Ising network of six spins with a uniform cavity mode

With Pauli matrices X, Y, Z, and no cut-off on the quanta, whose energy is the unit,
H = h + a†a + gV(a + a†), g = 0.3,
h = 0.25(X₁ + X₂ + X₃ + X₄ + X₅ + X₆) + 0.5(Z₁Z₂ + Z₂Z₃ + Z₂Z₄ + Z₂Z₆ + Z₃Z₄ + Z₃Z₅ + Z₄Z₅),
V = Z₁ + Z₂ + Z₃ + Z₄ + Z₅ + Z₆.
Enclose the lowest energy E.

Bounds are rounded outwards (lower ones down, upper ones up). Gaps come from the printed numbers.

h has the lowest level −2.799. With |A|² = A†A, dropping |a + gV|² leaves h − 0.09V² ≥ −3.145, where
V² = 6 + 2(Z₁Z₂ + Z₁Z₃ + Z₁Z₄ + Z₁Z₅ + Z₁Z₆ + Z₂Z₃ + Z₂Z₄ + Z₂Z₅ + Z₂Z₆ + Z₃Z₄ + Z₃Z₅ + Z₃Z₆ + Z₄Z₅ + Z₄Z₆ + Z₅Z₆).
The bound ignores the commutators
C = [h, V] = −0.5i(Y₁ + Y₂ + Y₃ + Y₄ + Y₅ + Y₆),
D = [V, C] = −X₁ − X₂ − X₃ − X₄ − X₅ − X₆,
C†C = 1.5 + 0.5(Y₁Y₂ + Y₁Y₃ + Y₁Y₄ + Y₁Y₅ + Y₁Y₆ + Y₂Y₃ + Y₂Y₄ + Y₂Y₅ + Y₂Y₆ + Y₃Y₄ + Y₃Y₅ + Y₃Y₆ + Y₄Y₅ + Y₄Y₆ + Y₅Y₆).

Eigenstates have ⟨[H, Va]⟩ = ⟨(C − V)a − gV²⟩ = 0. Adding cg times this and its adjoint turns the square into |a + g(1 − c)V − gcC|², and leaves h − g²[(1 + c²)V² − c(1 − c)D + c²C†C]. Its lowest level, a lower bound on E for any c, is at least −3.137 at c = 0.05, −3.132 at 0.1, −3.131 at 0.15, −3.134 at 0.2 and −3.140 at 0.25 (near the best of eleven values tried, 30 ms in all). For c = 0.15 the operator is
h − 0.092025V² + 0.011475D − 0.002025C†C = −0.5551875 + 0.238525(X₁ + X₂ + X₃ + X₄ + X₅ + X₆) − 0.0010125(Y₁Y₂ + Y₁Y₃ + Y₁Y₄ + Y₁Y₅ + Y₁Y₆ + Y₂Y₃ + Y₂Y₄ + Y₂Y₅ + Y₂Y₆ + Y₃Y₄ + Y₃Y₅ + Y₃Y₆ + Y₄Y₅ + Y₄Y₆ + Y₅Y₆) + 0.31595(Z₁Z₂ + Z₂Z₃ + Z₂Z₄ + Z₂Z₆ + Z₃Z₄ + Z₃Z₅ + Z₄Z₅) − 0.18405(Z₁Z₃ + Z₁Z₄ + Z₁Z₅ + Z₁Z₆ + Z₂Z₅ + Z₃Z₆ + Z₄Z₆ + Z₅Z₆).

The adiabatic bound works with the coordinate q = (a + a†)/2 instead. The zero-point energy of an oscillator of frequency κ gives a†a ≥ (1 − κ²)q² − (1 − κ)/2, and what is left can be minimized at each q. The lowest level of h + 0.6qV is concave in q, so it lies above its chords, and its slope is at most 3.6 in size. At q = 0, ±0.4, …, ±2.4 it is at least −2.799, −3.212, −3.674, −4.179, −4.786, −5.578, −6.484. With κ = 0.45 the worst piece is −2.75 − 1.155q + 0.7975q² − 0.275, at q ≈ 0.724, so E ≥ −3.444. A finer and wider grid gives −3.441 at κ = 0.45, and a coherent state at q = 0.6 gives E ≤ −3.078.

Ritz gives −3.028 with 1 quantum, −3.086 with 2, −3.10213 with 4 and −3.1026827 with 8. From below, E ≥ x if every 64×64 pivot Fₙ = h + n − x − (n + 1)g²VFₙ₊₁⁻¹V is positive, where a completed square shows Fₙ ≥ n/2 for large n. With that and Ritz at 23 quanta, E is in [−3.1026832, −3.1026831] (0.1 s). Relative to the shift from h's level (≈ 0.304) the gaps are 14% (square), 9.3% (commutator) and 111% (adiabatic).

uncertified means | h | V² | D | C†C
lowest level at c = 0 | −2.75 | 4.41 | 2.39 | 1.59
at c = 0.15 | −2.75 | 4.41 | 2.27 | 1.58
Ritz state, with ⟨a†a⟩ ≈ 0.33 | −2.74 | 4.30 | 2.01 | 1.68

As g varies, with the lower bounds on the left:
g | square | commutator (c) | adiabatic (κ) | E | coherent state
0.075 | −2.819 | −2.818 (0.15) | −2.922 (0.88) | [−2.816, −2.815] | −2.807
0.15 | −2.879 | −2.875 (0.15) | −3.070 (0.75) | [−2.868, −2.867] | −2.854
0.225 | −2.984 | −2.975 (0.15) | −3.240 (0.6) | [−2.960, −2.959] | −2.941
0.3 | −3.145 | −3.131 (0.15) | −3.441 (0.45) | [−3.103, −3.102] | −3.078
0.45 | −4.225 | −4.212 (0.05) | −4.479 (0.05) | [−4.105, −4.104] | −3.985
0.6 | −9.542 | −9.541 (0.01) | −10.022 (0) | [−9.524, −9.523] | −9.513